Certified bond orders and spin correlations of a pentagonal antiprism in the Hubbard model

The 10 sites have one orbital each, and the 20 bonds are 1–2–…–10, 1–3, 1–9, 1–10, 2–4, 2–10, 3–5, 4–6, 5–7, 6–8, 7–9 and 8–10. The Hamiltonian is H = −t Σ hᵢⱼ + U Σ nᵢ↑nᵢ↓, where hᵢⱼ = Σσ (c†ᵢσ cⱼσ + h.c.) hops along a bond. Here t = 1 and U = 8, so energies are in units of t.

Consider the lowest state of this finite lattice model with eight electrons and total spin S = Sᶻ = 0, or the equal mixture if there are several. We bound its expectation values of seven local operators X, such as h₁₃, n₁↑n₁↓ and S₁·S₃. A bond's order is ⟨hᵢⱼ⟩/2.

Bounds are rounded outwards (lower ones down, upper ones up). Ratios and percentages come from the printed numbers.

The one-electron levels are −4, −2.236 (twice), 0, 1 (four times) and 2.236 (twice), so eight free electrons close a shell below a gap of 1.000. A Lanczos vector of spin 0 over 44,100 determinants shows that the lowest singlet has ⟨H⟩ ≤ −9.9045, against −7.4668 for the best determinant found, a correlation energy of 2.4377. So that singlet's ⟨X⟩ lies between the least and greatest values over all moments that obey its ceiling on ⟨H⟩, make ⟨A†B⟩ a positive semidefinite matrix, and have ⟨A†Z⟩ = 0 for Z = Σnᵢ − 8 and the total Sᶻ and S⁺. They are also invariant under spin rotations and the 20 permutations of the sites that preserve H. A and B run over 1, cᵢσ, nᵢ, nᵢ↑nᵢ↓, cᵢ↑cᵢ↓ and the spins Sᵢ and the families below, together with adjoints, spin-rotated images and i ↔ j.

level | added | moments | ⟨H⟩ ≥ | room under the ceiling | room/correlation energy | seconds for all X
1 | nᵢ↓cᵢ↑ on the 10 sites | 42 | −11.5411 | 1.6366 | 67% | 1
2 | Sᶻᵢcⱼ↑ + S⁻ᵢcⱼ↓ on the 20 bonds; Sᶻᵢcₖ↑ + S⁻ᵢcₖ↓ on the 20 pairs i, k two bonds apart | 246 | −10.3419 | 0.4374 | 18% | 6.8
3 | three-site density matrices, ρ ⪰ 0 on the 40 connected triples; S⁺ᵢcⱼ↓ on the 20 bonds; c†ᵢσ cⱼσ′ and cᵢσ cⱼσ′ on the 20 bonds; nᵢcⱼ↑ on the 20 bonds | 582 | −10.2454 | 0.3409 | 14% | 32
4 | stationarity conditions, ⟨[H, A†B]⟩ = 0, true of any eigenstate, for A and B of the form cᵢ↑ or nᵢ↓cᵢ↑ | 585 | −10.2437 | 0.3392 | 14% | 34

Each end of each interval on ⟨X⟩ has its own verified certificate.

X | free electrons | level 1 | level 2 | level 3 | level 4 | symmetry-averaged trial state
h₁₂ | 0.647 | [0.21, 1.07] | [0.41, 0.80] | [0.435, 0.763] | [0.447, 0.739] | 0.570
h₁₃ | 1.047 | [0.24, 1.02] | [0.46, 0.91] | [0.513, 0.888] | [0.517, 0.839] | 0.733
h₁₃ − h₁₂ | 0.400 | [−0.76, 0.72] | [−0.31, 0.42] | [−0.225, 0.388] | [−0.213, 0.362] | 0.163
n₁↑n₁↓ | 0.160 | [0.005, 0.080] | [0.016, 0.063] | [0.0197, 0.0601] | [0.0265, 0.0507] | 0.0391
S₁·S₂ | −0.039 | [−0.60, 0.48] | [−0.25, 0.02] | [−0.225, −0.006] | [−0.224, −0.007] | −0.085
S₁·S₃ | −0.103 | [−0.48, 0.60] | [−0.28, −0.03] | [−0.262, −0.058] | [−0.260, −0.058] | −0.196
S₁·S₄ | −0.006 | [−0.60, 0.48] | [−0.11, 0.13] | [−0.084, 0.117] | [−0.083, 0.116] | 0.059

Level 1 proves that the interaction lowers ⟨n₁↑n₁↓⟩. No level proves that ⟨h₁₃⟩ > ⟨h₁₂⟩, that the interaction lowers ⟨S₁·S₃⟩, that the spins on sites 1 and 4 are ferromagnetically correlated or that the interaction lowers ⟨S₁·S₂⟩, as in the trial state. Subtracting level 4's intervals of h₁₃ and h₁₂ would give [−0.222, 0.392], 1.07 times as wide as bounding the difference itself. Stationarity narrows the intervals by 1% for S₁·S₂ up to 40% for n₁↑n₁↓.

A worse trial state raises the ceiling. At level 3 the interval for h₁₂ then grows like this:

ceiling raised by | room | interval | width/√room
0 | 0.3409 | [0.435, 0.763] | 0.56
0.3 | 0.6409 | [0.382, 0.848] | 0.58
1 | 1.3409 | [0.287, 0.989] | 0.61
5 | 5.3409 | [−0.122, 1.160] | 0.55

From the first row to the third, the width goes as the room to the power 0.56, near the ½ expected if the least energy at fixed ⟨X⟩ is quadratic in ⟨X⟩.